Stability against breakup of charges (−2, −2, +3, +3) of masses (2, 2, 1.5, 1) in a plane

Four point charges move in a continuous plane, with H = Σ pᵢ²/2mᵢ + Σᵢ<ⱼ qᵢqⱼ/rᵢⱼ and ħ = 1. Particles 1 to 4 have charges −2, −2, +3, +3 and masses 2, 2, 1.5, 1. E is the bottom of the spectrum, at zero total momentum, with identical particles symmetric in space. Labels such as 13 name groups of particles. Is there a bound state, and by how much?

All bounds are rounded outwards (lower ones down, upper ones up), with T and the required −V rounded up. Percentages come from the printed numbers and, except the first trial function's, are rounded down.

By the HVZ theorem the continuum starts at the lowest breakup into two fragments. A trial energy proves binding only against lower bounds on those. A fragment with no attraction counts as 0, and a pair with attraction −g/r and ν = 1/mᵢ + 1/mⱼ has −2g²/ν. Triples are bounded below by a verified local energy (Barta) or by their pairs. Upper bounds come from Gaussians or from their own breakups. Rounded outwards:
13, 23: g = 6, ν = 7/6, energy [−61.715, −61.714]
14, 24: g = 6, ν = 1.5, energy −48
123: [−85.014, −84.453], at least 36% below its pair 13
124: [−66.989, −66.592], at least 38% below its pair 14
134, 234: [−61.817, −61.714], not shown to be below its pair 13

The breakups, up to symmetry, are:
fragments | their charges | energy
13 + 24 | +1, +1 | [−109.715, −109.714]
123 + 4 | −1, +3 | [−85.014, −84.453]
124 + 3 | −1, +3 | [−66.989, −66.592]
134 + 2 | +4, −2 | [−61.817, −61.714]
12 + 34 | −4, +6 | 0
The lowest is 13 + 24.

A first trial function is exp(−Σ aᵢⱼrᵢⱼ²), with a₁₃ = a₂₃ = 23, a₁₄ = a₂₄ = 4.6 and the rest zero. Its kinetic energy is Σaν ≈ (2 × 23 × 7/6 + 2 × 4.6 × 1.5) ≈ 67.5. Each ⟨1/r⟩ is √(2π/Ω), where Ω is the pair's resistance in a network of conductances aᵢⱼ: Ω₁₂ = 0.07246, Ω₁₃ = Ω₂₃ = 0.03986, Ω₁₄ = Ω₂₄ = 0.1268, Ω₃₄ = 0.1304. The potential energy is 4 × 9.312 − 12 × 12.56 − 12 × 7.039 + 9 × 6.941 ≈ −135.5. The total, about −68.0, is 38% short of −109.715.

Sums of such Gaussians, symmetrized and with every aᵢⱼ locally optimized as a random search adds terms, under a growing cap on their widths, give in ball arithmetic the upper bounds U. Margins are relative, and rounded down.
Gaussians | U | margin below −109.715 | seconds
1 | −85.2 | −22.4% | 0.05
3 | −103.1 | −6.03% | 0.1
8 | −108.3 | −1.29% | 0.4
20 | −115.125 | 4.93% | 0.8
60 | −115.742 | 5.49% | 2.1
200 | −115.791 | 5.53% | 9.9

U first passes −109.715 with 20 Gaussians. The system is bound, by at least 6.07. A separate splitting of H into triples gives E ≥ −138.32, so the binding energy is at most 28.7.

In the last trial state (⟨1/r⟩ is rounded so as to raise the energy, and ⟨r⟩ is uncertified):
pairs | qᵢqⱼ | ⟨1/r⟩ | ⟨r⟩ | ⟨r⟩ of the pair alone
12 | +4 | 8.5600 | 0.190 | –
13, 23 | −6 | 15.317 | 0.145 | 0.0972
14, 24 | −6 | 11.739 | 0.177 | 0.125
34 | +9 | 6.5403 | 0.230 | –
Its potential energy is thus V ≤ −231.56, and its kinetic energy is found to be T ≤ 46.929/m₁ + 46.929/m₂ + 56.962/m₃ + 30.889/m₄. For other masses the same state, best dilated, gives E ≤ −V²/(4T). That proves binding if it's below each breakup whose fragments don't have opposite charges, since a 1/r tail binds any that do. For example:
change | T | E ≤ | those breakups ≥ | verdict
m₁ × 0.8 | 121.66 | −110.18 | −106.03 (14 + 23) | bound
m₁ × 1.25 | 111.10 | −120.65 | −115.50 (13 + 24) | bound
m₃ × 0.8 | 125.29 | −106.99 | −102.00 (13 + 24) | bound
m₃ × 1.25 | 108.20 | −123.89 | −117.68 (13 + 24) | bound
m₄ × 0.8 | 123.52 | −108.52 | −102.86 (13 + 24) | bound
m₄ × 1.25 | 109.62 | −122.28 | −117.10 (13 + 24) | bound
m₁ and m₂ × 0.8 | 127.53 | −105.11 | −100.05 (13 + 24) | bound
m₁ and m₂ × 1.25 | 106.41 | −125.97 | −118.93 (13 + 24) | bound
At the original masses it's enough that −V ≥ 225.44 > √(4 × 115.80 × 109.715). The repulsions add up to at most 93.11 and can only raise thresholds, so they could all be 6.5% stronger.